Lattice gas on a chain with the infinite-range repulsion 1296/r⁴, altered at short range

Each site of an infinite chain holds at most one classical particle, and every pair at distance r costs V(r) = 1296/r⁴, except that V(2) = 5. Bound the least energy per site, E₀, over all configurations of density θ = 5/9, 3/5, 2/3 or 3/4.

Bounds, including those on the terms of a sum, are rounded outwards (lower ones down, upper ones up). Gaps come from the printed bounds.

Number the particles along the chain. The distance from one to its k-th successor is an integer with mean k/θ. If a potential U is convex, Jensen's inequality says that it costs least when that distance takes only the two nearest integers. Summing over k gives Hubbard's lower bound.

Here V = 1296, 5, 16, 81/16, 2.0736, 1, … is not convex, as its second difference is −351/16 at r = 3. The greatest convex U below V differs from it in U(3) = 4, U(4) = 3 and U(5) = 2.

Another bound treats distances below R exactly, by a linear program over the frequencies of R-site windows. The positive tail can be dropped, or kept as a convex potential by extending it linearly inwards. For R = 3 the extension is 303/8 and 431/16 at r = 1 and 2, which leaves 10065/8 and −351/16 for the windows. Hubbard's bound on the convex part is then added to theirs.

At θ = 5/9, k = 1 to 5 cost at least (U(1) + 4U(2))/5 = 263.2, (2U(3) + 3U(4))/5 = 3.4, (3U(5) + 2U(6))/5 = 1.6, (4U(7) + U(8))/5 ≥ 0.495 and U(9) ≥ 0.197 per particle. Each further 5 in k adds 9 to the distances, and all those terms add at least 0.246. The sum, times θ, gives E₀ ≥ 149.52. The most even pattern, 110101010 repeated, has E ≤ 152.91. Repeating 111010101010101010 does better, with E ≤ 151.95. So Hubbard's bound leaves a gap of 1.6% of that energy. The table gives the lower bounds from windows, with their gaps.

R | tail dropped | tail kept
3 | 146.22 (3.8%) | 150.46 (0.98%)
6 | 151.03 (0.61%) | 151.89 (0.039%)
8 | 151.59 (0.24%) | 151.93 (0.013%)
10 | 151.77 (0.12%) | 151.94 (0.0066%)

So 151.94 ≤ E₀ ≤ 151.95, which meet to within rounding.

At θ = 3/5, k = 1 to 3 cost at least (U(1) + 2U(2))/3 ≥ 435.333, (2U(3) + U(4))/3 ≥ 3.666 and U(5) = 2 per particle. Each further 3 in k adds 5 to the distances, and all those terms add at least 1.303. The sum, times θ, gives E₀ ≥ 265.38. The most even pattern, 11010 repeated, has E ≤ 270.64. Repeating 1110101010 does better, with E ≤ 268.86. So Hubbard's bound leaves a gap of 1.3%.

R | tail dropped | tail kept
3 | 261.20 (2.8%) | 266.25 (0.97%)
6 | 267.84 (0.38%) | 268.82 (0.015%)
8 | 268.45 (0.15%) | 268.85 (0.0037%)
10 | 268.65 (0.078%) | 268.85 (0.0037%)

So 268.85 ≤ E₀ ≤ 268.86, which meet to within rounding.

At θ = 2/3, k = 1 to 2 cost at least (U(1) + U(2))/2 = 650.5 and U(3) = 4 per particle. Each further 2 in k adds 3 to the distances, and all those terms add at least 4.435. The sum, times θ, gives E₀ ≥ 439.29. The most even pattern, 110 repeated, has E ≤ 448.01. Repeating 111010 does better, with E ≤ 444.36. So Hubbard's bound leaves a gap of 1.1%.

R | tail dropped | tail kept
3 | 433.66 (2.4%) | 440.69 (0.83%)
6 | 443.05 (0.29%) | 444.34 (0.0045%)
8 | 443.90 (0.10%) | 444.34 (0.0045%)
10 | 444.12 (0.054%) | 444.35 (0.0023%)

So 444.35 ≤ E₀ ≤ 444.36, which meet to within rounding.

At θ = 3/4, k = 1 to 3 cost at least (2U(1) + U(2))/3 ≥ 865.666, (U(2) + 2U(3))/3 ≥ 4.333 and U(4) = 3 per particle. Each further 3 in k adds 4 to the distances, and all those terms add at least 3.175. The sum, times θ, gives E₀ ≥ 657.13. The most even pattern, 1110 repeated, has E ≤ 664.72. Repeating 11111010 does better, with E ≤ 664.21. So Hubbard's bound leaves a gap of 1.1%.

R | tail dropped | tail kept
3 | 650.50 (2.1%) | 659.23 (0.75%)
6 | 662.69 (0.23%) | 664.19 (0.0030%)
8 | 663.58 (0.095%) | 664.19 (0.0030%)
10 | 663.92 (0.044%) | 664.19 (0.0030%)

So 664.19 ≤ E₀ ≤ 664.21.

The linear programs took 0.7 s.